Choosing N-representability conditions beyond P, Q and G: two C–C σ bonds and one C–H σ bond of housane with its C5–H13 bond stretched to 2.30 Å

Housane (C₅H₈, SMILES C1CC2CC12, with its heavy atoms numbered from the left), with its C5–H13 bond stretched from 1.08 to 2.30 Å. Bond lengths in Å: C4–C5 1.50; C3–C5 1.51. We keep 6 electrons in 6 localized RHF/6-31G orbitals, and freeze the other 32. Filled in the mean field: 1 = σ(C4–C5), 2 = σ(C3–C5), 3 = σ(C5–H13). Empty: 4 = σ*(C5–H13), 5 = σ*(C3–C5), 6 = σ*(C4–C5).

H = Σ h_pq E_pq + ½ Σ (pq|rs)(E_pq E_rs − δ_qr E_ps), where E_pq = a_p†a_q + b_p†b_q, and a and b annihilate up and down electrons. Our bounds are for this finite model, defined by these rounded integrals, with h_pq = h_qp, (pq|rs) = (qp|rs) = (rs|pq) and all others zero. Repulsion integrals under 15 were replaced by their mean field. All energies are in millihartree.
h11 = −2764, h22 = −2708, h33 = −1962, h44 = −1989, h55 = −1894, h66 = −1915, h12 = −246, h13 = −34, h14 = −40, h15 = 64, h16 = 275, h23 = −25, h24 = −36, h25 = 256, h26 = 29, h34 = −441, h35 = 54, h36 = 53, h45 = 31, h46 = 23, h56 = −11
(11|11) = 659, (11|22) = 412, (11|33) = 297, (11|44) = 369, (11|55) = 418, (11|66) = 607, (22|22) = 640, (22|33) = 294, (22|44) = 363, (22|55) = 592, (22|66) = 419, (33|33) = 435, (33|44) = 436, (33|55) = 293, (33|66) = 295, (44|44) = 487, (44|55) = 367, (44|66) = 372, (55|55) = 594, (55|66) = 425, (66|66) = 607
(12|12) = 18, (14|14) = 20, (15|15) = 17, (16|16) = 152, (24|24) = 18, (25|25) = 153, (26|26) = 16, (34|34) = 162, (35|35) = 15, (45|45) = 22, (46|46) = 22, (56|56) = 17
(11|12) = 24, (11|15) = −28, (11|16) = −18, (11|25) = −74, (11|34) = 121, (11|36) = −37, (11|45) = 33, (11|56) = 15, (22|12) = 27, (22|15) = −18, (22|16) = −70, (22|26) = −29, (22|34) = 118, (22|35) = −39, (22|46) = 29, (22|56) = 18, (33|13) = 18, (33|14) = 20, (33|16) = −59, (33|23) = 16, (33|24) = 18, (33|25) = −62, (33|34) = −21, (44|13) = 17, (44|14) = 16, (44|16) = −89, (44|23) = 15, (44|25) = −89, (44|34) = 31, (55|12) = 23, (55|15) = −15, (55|16) = −75, (55|26) = −23, (55|34) = 120, (55|35) = −33, (55|45) = 15, (55|46) = 26, (55|56) = 15, (66|12) = 22, (66|15) = −24, (66|25) = −78, (66|34) = 122, (66|36) = −32, (66|45) = 30
(12|15) = −15, (13|14) = 15, (13|16) = −22, (14|46) = −17, (15|56) = −15, (16|25) = 55, (16|34) = −44, (23|25) = −24, (24|45) = −16, (25|34) = −44, (34|45) = 18

How cheaply can we bound the energy E of the lowest singlet to within 1.5? The variational 2-RDM (two-electron reduced density matrix) lower bound, or bootstrap, is a semidefinite program. Its unknowns are the one- and two-body moments (expectation values), and it minimizes ⟨H⟩ under conditions that the true state meets. The moments that it finds, the minimizer, need not be those of any state. They can be taken real, and averaged over spin rotations. We start with the sum rules ⟨N⟩ = 6, ⟨E_pq N⟩ = 6⟨E_pq⟩ and ⟨S²⟩ = 0, and with ⟨O†O⟩ ≥ 0 for every O that removes two electrons (the P condition), adds two (Q) or moves one (G). At each step we try further conditions, going on to larger ones, up to a limit, if none gains much. We shortlist them by their results, and from that list keep the cheapest that meets the target, or else the cheapest that gains at least half as much as the best.

For orbital 1, say, α1 = a1†a1, β1 = b1†b1, α1′ = 1 − α1, n1 = E11, m1 = 2 − n1, S1 is its spin, and z1, s1 and d1 project on zero, single and double occupation. A configuration lists the number of electrons in each orbital. The upper bound comes from a truncated configuration-interaction (CI) trial state, here multireference CISD (up to two electrons moved from 222000 or 220200), at −9248.65. Its main configurations, with their weights rounded down, are 222000 88.5%, 220200 8.7%, 202020 0.77%, 022002 0.66%, 221100 0.21%, 112011 0.17%. We build several such states with the help of full CI, which is affordable here, and pick one with a small error. Full CI also guides the search, by showing how much is left to gain. Numbers are computed in floating point unless they are called proved. Proved bounds are rounded outwards. Unproved energies and gains can be off by 1 in their last digit, as we round them so that they add up. Working uses the printed numbers, an expectation value given without working uses the unrounded moments, and a 0 may be a small number rounded.

Step 1. P, Q and G give −9252.84, which leaves a gap of 4.19. We show a few of the moments, rounded, in units of 10⁻⁴. We mostly pick ones that differ a lot from the trial state's, or that a test below depends on.
moment | meaning | trial state | minimizer
z3 | σ(C5–H13) empty | 926 | 950
m1m3 | holes in σ(C4–C5) times holes in σ(C5–H13) | 49 | 193
m3n6 | holes in σ(C5–H13) times electrons in σ*(C4–C5) | 73 | 225
n4n6 | electrons in σ*(C5–H13) times electrons in σ*(C4–C5) | 61 | 200
E52² | a pair from σ(C3–C5) to σ*(C3–C5) | −1821 | −1946
E61² | a pair from σ(C4–C5) to σ*(C4–C5) | −1688 | −1813
E41E13 | electrons from σ(C4–C5) to σ*(C5–H13) and from σ(C5–H13) to σ(C4–C5) | −1 | −67
Against the trial state, the minimizer changes the terms of H that move no electrons by +9.0. Among the others, it saves most on moving a pair from σ(C3–C5) to σ*(C3–C5) (−1.9), then a pair from σ(C4–C5) to σ*(C4–C5) (−1.9), then two electrons from σ(C4–C5) and σ(C5–H13) to σ*(C5–H13) and σ*(C4–C5) (−1.4).
With K = n4 + n5 + n6 electrons excited, ⟨K(K − 1)⟩/⟨K⟩ would be 1 for double excitations alone. It is 1.06 in the trial state and 1.26 in the minimizer, whose excitations come in larger bunches.

Erdahl's T1 condition is ⟨O†O + OO†⟩ ≥ 0 for any sum O of products of three annihilators. The three-body terms cancel. T2 is like T1, but for products of a creator followed by two annihilators. The negative eigenvalues of the whole T1 matrix, over spin orbitals, add up to −1338 in those units, with most weight on products of the orbitals 136 (7%), 345 (7%), 346 (7%) and 245 (6%). Those of T2 add up to −5806, led by 3†25 (3%), 3†34 (3%), 3†16 (3%) and 4†16 (3%).

To find the numbered tests, we scan thousands of simple inequalities at the minimizer, and pick a few that it breaks, favouring short ones with a large estimated gain. For contrast, we sometimes add one that it meets.

(1) This tests the amplitude for moving an electron from σ(C5–H13) to σ*(C5–H13) with the T2 operators u = b3†a3a4, v = b1†a1a3 and w = b4†a3a4, writing (u,v) for ⟨u†v + vu†⟩.
(u,u) = ⟨α3β3′α4 + α3′β3α4′⟩ = ⟨½ m3 − z3 + ⅔ S3·S4⟩ = ½(1948) − 950 + ⅔(−32) ≈ 2.7
(v,v) = ⟨α1β1′α3 + α1′β1α3′⟩ = ⟨½ m1 − z1 + ⅔ S1·S3⟩ = ½(240) − 98 + ⅔(−5) ≈ 18.7
(w,w) = ⟨α3α4β4′ + α3′α4′β4⟩ = ⟨½ n4 − d4 + ⅔ S3·S4⟩ = ½(1943) − 932 + ⅔(−32) ≈ 18.2
(u,v) = ⟨a4†b1†b3a1⟩ = ⟨−⅙ E43m1 + ⅓ E41E13⟩ = −⅙(−12) + ⅓(−67) ≈ −20.3
(u,w) = ⟨b4†b3α3′ − b4†b3α4⟩ = ⟨−½ E43n4 + ½ E43m3⟩ = −½(−210) + ½(−231) = −10.5
(v,w) = ⟨a1†b4†b1a4⟩ = ⟨−⅔ S1·S4⟩ = −⅔(5) ≈ −3.3
For O = 2u + v + w, (O,O) = 4(2.7) + 18.7 + 18.2 + 4(−20.3) + 4(−10.5) + 2(−3.3) ≈ −82, which is impossible. The trial state gives 28.6.

(2) This tests the amplitude for moving an electron from σ(C5–H13) to σ*(C5–H13) with the T2 operators u = E41a6, v = E31a6 and w = E13a6.
(u,u) = ⟨n6 + ½ m1n4 − ½ m1n6 − ½ n4n6 − 2 S1·S4⟩ = 239 + ½(199) − ½(409) − ½(200) − 2(5) = 24
(v,v) = ⟨m1 − ½ m1m3 − ½ m1n6 + ½ m3n6 − 2 S1·S3⟩ = 240 − ½(193) − ½(409) + ½(225) − 2(−5) = 61.5
(w,w) = ⟨m3 − ½ m1m3 + ½ m1n6 − ½ m3n6 − 2 S1·S3⟩ = 1948 − ½(193) + ½(409) − ½(225) − 2(−5) = 1953.5
(u,v) = ⟨−½ E43n6 + E41E13⟩ = −½(−23) + (−67) = −55.5
(u,w) = ⟨E31E41⟩ = 24
(v,w) = ⟨E31²⟩ = 163
For O = 12u + 10v − w, (O,O) = 144(24) + 100(61.5) + 1953.5 + 240(−55.5) − 24(24) − 20(163) = −5596.5, which is impossible. The trial state gives 8983. Mixing in 5596.5/14579.5 ≈ 38% of the trial state would repair it, so alone it can close at most that much of the gap.

(3) The spin of σ(C5–H13) can't pair fully with σ(C3–C5) and σ*(C5–H13) at once. They have spin j ≤ 1, and its product with a spin ½ is at least −(j + 1)/2. So S3·(S2 + S4) ≥ −s3.
⟨s3 + S2·S3 + S3·S4⟩ = 48 + (−9) + (−32) = 7, so it holds. The trial state gives 13.3.

T2′ extends T2 by letting each of its two squares add its own single annihilators, on any of the same orbitals, to O. Braces limit O to some orbitals. Three sets in braces give the orbitals for each of O's three factors. We can ask that a few orbitals have a positive reduced density matrix, with only the electron numbers and spins that the other orbitals can complete. Its higher moments are new unknowns, shared with any other condition on those orbitals.
A condition's cost is its number of Lagrange multipliers: one for an equation or inequality, and r(r + 1)/2 for each spin block with r rows, which makes 2034 for P, Q and G. Its least eigenvalue is that of its matrix at the current minimizer, in the moments' units, with a row for each distinct product of operators. Its gain is the rise in the bound when we add it and solve again. A density matrix has a row for each allowed state. Higher moments are chosen to make the least eigenvalue as large as possible, even where kept conditions share them.
To search for good orbitals for a type of condition, we estimate the gains of many choices, solve with up to three of the most promising, and list the best. Other candidates may just take the orbitals of a numbered test. In all we solve with 30 conditions, and list 12. From a long list like this one we also drop some at random, but never the best of all.
condition | cost | least eigenvalue | gain
(3) alone | 1 | – | 0.00
(2) alone | 1 | – | 0.03
(1) with any coefficients | 6 | −15 | 0.08
T1 on {2,4,5} | 37 | −8.1 | 0.07
T2 on {1,3,4}†{6}{1,3} | 99 | −12 | 0.03
density matrix of {1,3,4} | 105 | −2.6 | 0.17
T1 on {1,3,4,6} | 220 | −38 | 0.51
T2 on {1,2,3}†{3}{1,2,3,4} | 276 | −20 | 0.16
T2′ on {1,3,4}†{1}{1,3,6} | 297 | −26 | 0.11
density matrices of {1,3,4}, {1,3,6} and {3,4,5} | 315 | −2.6 | 0.55
T2′ on {1,3,6} | 606 | −25 | 0.20
T2′ on {1,3}†{1,3,4}{3,4,6} | 744 | −47 | 0.22
We keep T1 on {1,3,4,6}, and the gap falls to 3.68.

Step 2.
moment | meaning | trial state | minimizer
z2 | σ(C3–C5) empty | 90 | 112
m2m3 | holes in σ(C3–C5) times holes in σ(C5–H13) | 54 | 159
m2n4 | holes in σ(C3–C5) times electrons in σ*(C5–H13) | 65 | 167
E52² | a pair from σ(C3–C5) to σ*(C3–C5) | −1821 | −1943
E42E23 | electrons from σ(C3–C5) to σ*(C5–H13) and from σ(C5–H13) to σ(C3–C5) | 0 | −40

The negative eigenvalues of T1 add up to −889, led by 345 (10%), 126 (7%), 245 (7%) and 234 (7%). Those of T2 add up to −4031, led by 2†34 (4%), 3†25 (4%), 4†25 (4%) and 3†34 (3%).

(4) This tests the amplitude for moving an electron from σ(C5–H13) to σ*(C5–H13) with the T2 operators u = b2†a2a3, v = b2†a2a5 and w = b3†a3a4.
(u,u) = ⟨α2β2′α3 + α2′β2α3′⟩ = ⟨½ m2 − z2 + ⅔ S2·S3⟩ = ½(268) − 112 + ⅔(−15) = 12
(v,v) = ⟨α2β2′α5 + α2′β2α5′⟩ = ⟨½ m2 − z2 + ⅔ S2·S5⟩ = ½(268) − 112 + ⅔(−24) = 6
(w,w) = ⟨α3β3′α4 + α3′β3α4′⟩ = ⟨½ m3 − z3 + ⅔ S3·S4⟩ = ½(1942) − 944 + ⅔(−34) ≈ 4.3
(u,v) = ⟨−a5†a3α2′ + a5†a3β2′⟩ = ⟨⅙ E53m2 − ⅓ E52E23⟩ = ⅙(−36) − ⅓(12) = −10
(u,w) = ⟨a4†b2†b3a2⟩ = ⟨−⅙ E43m2 + ⅓ E42E23⟩ = −⅙(6) + ⅓(−40) ≈ −14.3
(v,w) = 0
For O = u + v + w, (O,O) = 12 + 6 + 4.3 + 2(−10) + 2(−14.3) + 2(0) = −26.3, which is impossible. The trial state gives 22.2. So alone it can close at most 26.3/48.5 ≈ 54% of the gap.

We solve with 20 conditions, and list 10.
condition | cost | least eigenvalue | gain
(4) alone | 1 | – | 0.04
(4) with any coefficients | 6 | −9.4 | 0.04
density matrices of {2,3,4}, {2,3,5} and {3,4,5} | 315 | −2.3 | 0.29
T2 on {2,3,5} | 423 | −17 | 0.08
T2′ on {2,3,5} | 606 | −21 | 0.15
T2 on {2,3,5}†{2,5}{2,3,4} | 681 | −25 | 0.26
T2′ on {2,3,4,5}†{2,3}{2,5} | 744 | −25 | 0.21
density matrix of {1,2,5,6} | 860 | −0.56 | 0.79
T1 on {1,2,3,4,5} | 875 | −38 | 1.16
T2 on {2,3,4,5}†{2,5}{2,3,4} | 1200 | −33 | 0.45
We keep the density matrix of {1,2,5,6}, and the gap falls to 2.89.

Step 3.
moment | meaning | trial state | minimizer
z3 | σ(C5–H13) empty | 926 | 943
m2m3 | holes in σ(C3–C5) times holes in σ(C5–H13) | 54 | 143
m2n4 | holes in σ(C3–C5) times electrons in σ*(C5–H13) | 65 | 153
E52² | a pair from σ(C3–C5) to σ*(C3–C5) | −1821 | −1918
E42E23 | electrons from σ(C3–C5) to σ*(C5–H13) and from σ(C5–H13) to σ(C3–C5) | 0 | −42

The negative eigenvalues of T1 add up to −614, led by 245 (10%), 345 (10%), 235 (8%) and 234 (7%). Those of T2 add up to −2695, led by 2†34 (5%), 3†25 (5%), 4†25 (5%) and 4†34 (4%).

(5) This tests the amplitude for moving an electron from σ(C5–H13) to σ*(C5–H13) with the T2 operators u = b3†a3a4, v = b2†a2a3 and w = b4†a3a4.
(u,u) = ⟨α3β3′α4 + α3′β3α4′⟩ = ⟨½ m3 − z3 + ⅔ S3·S4⟩ = ½(1939) − 943 + ⅔(−33) = 4.5
(v,v) = ⟨α2β2′α3 + α2′β2α3′⟩ = ⟨½ m2 − z2 + ⅔ S2·S3⟩ = ½(259) − 105 + ⅔(−13) ≈ 15.8
(w,w) = ⟨α3α4β4′ + α3′α4′β4⟩ = ⟨½ n4 − d4 + ⅔ S3·S4⟩ = ½(1923) − 923 + ⅔(−33) = 16.5
(u,v) = ⟨a4†b2†b3a2⟩ = ⟨−⅙ E43m2 + ⅓ E42E23⟩ = −⅙(13) + ⅓(−42) ≈ −16.2
(u,w) = ⟨b4†b3α3′ − b4†b3α4⟩ = ⟨−½ E43n4 + ½ E43m3⟩ = −½(−217) + ½(−227) = −5
(v,w) = ⟨a2†b4†b2a4⟩ = ⟨−⅔ S2·S4⟩ = −⅔(10) ≈ −6.7
For O = 2u + v + w, (O,O) = 4(4.5) + 15.8 + 16.5 + 4(−16.2) + 4(−5) + 2(−6.7) ≈ −48, which is impossible. The trial state gives 27.6. So alone it can close at most 48/75.6 ≈ 63% of the gap.

We solve with 16 conditions, and list 8.
condition | cost | least eigenvalue | gain
(5) alone | 1 | – | 0.03
T1 on {2,3,4,5} | 220 | −32 | 0.41
T2 on {2,3,4} | 423 | −18 | 0.04
T2 on {3,4,5} | 423 | −19 | 0.10
T2 on {2,3,4,5}†{3}{2,3,4,5} | 484 | −17 | 0.17
T2′ on {3,4,5} | 606 | −28 | 0.12
T1 on {1,2,3,4,5} | 875 | −35 | 0.78
T2′ on {2,3,4,5}†{3,4}{2,3,4,5} | 1806 | −44 | 0.45
We keep T1 on {2,3,4,5}, and the gap falls to 2.48.

Step 4.
moment | meaning | trial state | minimizer
m1 | holes in σ(C4–C5) | 191 | 223
m2 | holes in σ(C3–C5) | 218 | 249
n5 | electrons in σ*(C3–C5) | 231 | 263
E52² | a pair from σ(C3–C5) to σ*(C3–C5) | −1821 | −1908
E61² | a pair from σ(C4–C5) to σ*(C4–C5) | −1688 | −1768
Against the trial state, the minimizer changes the terms of H that move no electrons by +5.94. Among the others, it saves most on moving a pair from σ(C3–C5) to σ*(C3–C5) (−1.34), then a pair from σ(C4–C5) to σ*(C4–C5) (−1.21), then two electrons from σ(C4–C5) and σ(C5–H13) to σ*(C5–H13) and σ*(C4–C5) (−1.18).

The negative eigenvalues of T1 add up to −413, led by 346 (11%), 345 (10%), 125 (8%) and 126 (7%). Those of T2 add up to −1615, led by 4†34 (5%), 2†34 (4%), 1†34 (4%) and 3†34 (4%).

We solve with 20 conditions, and list 9.
condition | cost | least eigenvalue | gain
T2′ on {1,2} | 81 | 12 | 0.00
density matrices of all pairs | 225 | 1.2 | 0.00
T2′ on {4,5,6}†{2}{4,5,6} | 396 | −4.7 | 0.02
T2 on {3,4,5} | 423 | −0.64 | 0.00
T1 on {1,3,4,5,6} | 875 | −15 | 0.42
T2 on {1,3,4,5,6}†{1,6}{3,4,6} | 1865 | −7.6 | 0.18
all of T1 | 2695 | −21 | 1.03
T2′ on {3,4,5,6} | 2928 | −9.7 | 0.16
T2′ on {3,4,5,6}†{1,2,3}{4,5,6} | 4236 | −17 | 0.42
The last addition has cut the gain of T2 on {3,4,5} from 0.10 to 0.00. We keep all of T1, and the gap falls to 1.45.

These four additions cost 3995, and meet the target. Leaving out each addition in turn would lose 0.00, 0.09, 0.00 and 1.03. So T1 on {1,3,4,6}, the costliest that the target can spare, could now be dropped, which would save 220 and leave a gap of 1.45. For comparison, P, Q and G would leave 1.54 with all of T1 at a cost of 2695, or 0.83 with all of T2′ at a cost of 30201.

For the conditions that we kept, the Lagrange multipliers write H as a constant plus terms with nonnegative expectation values (a sum-of-squares certificate, too long to print). Rounding them and the trial state, checking in exact arithmetic and rounding the result outwards proves −9250.11 ≤ E ≤ −9248.65.
Evaluating the certificate in the trial state shows where the remaining gap is, rounded so as to add up: 0.07 in P, 0.08 in Q, 1.01 in G, 0.04 in the density matrix of {1,2,5,6} and 0.25 in all of T1. The other conditions have under 0.01 each. Full CI gives −9249.39, so 0.74 of the gap is the trial state's own error.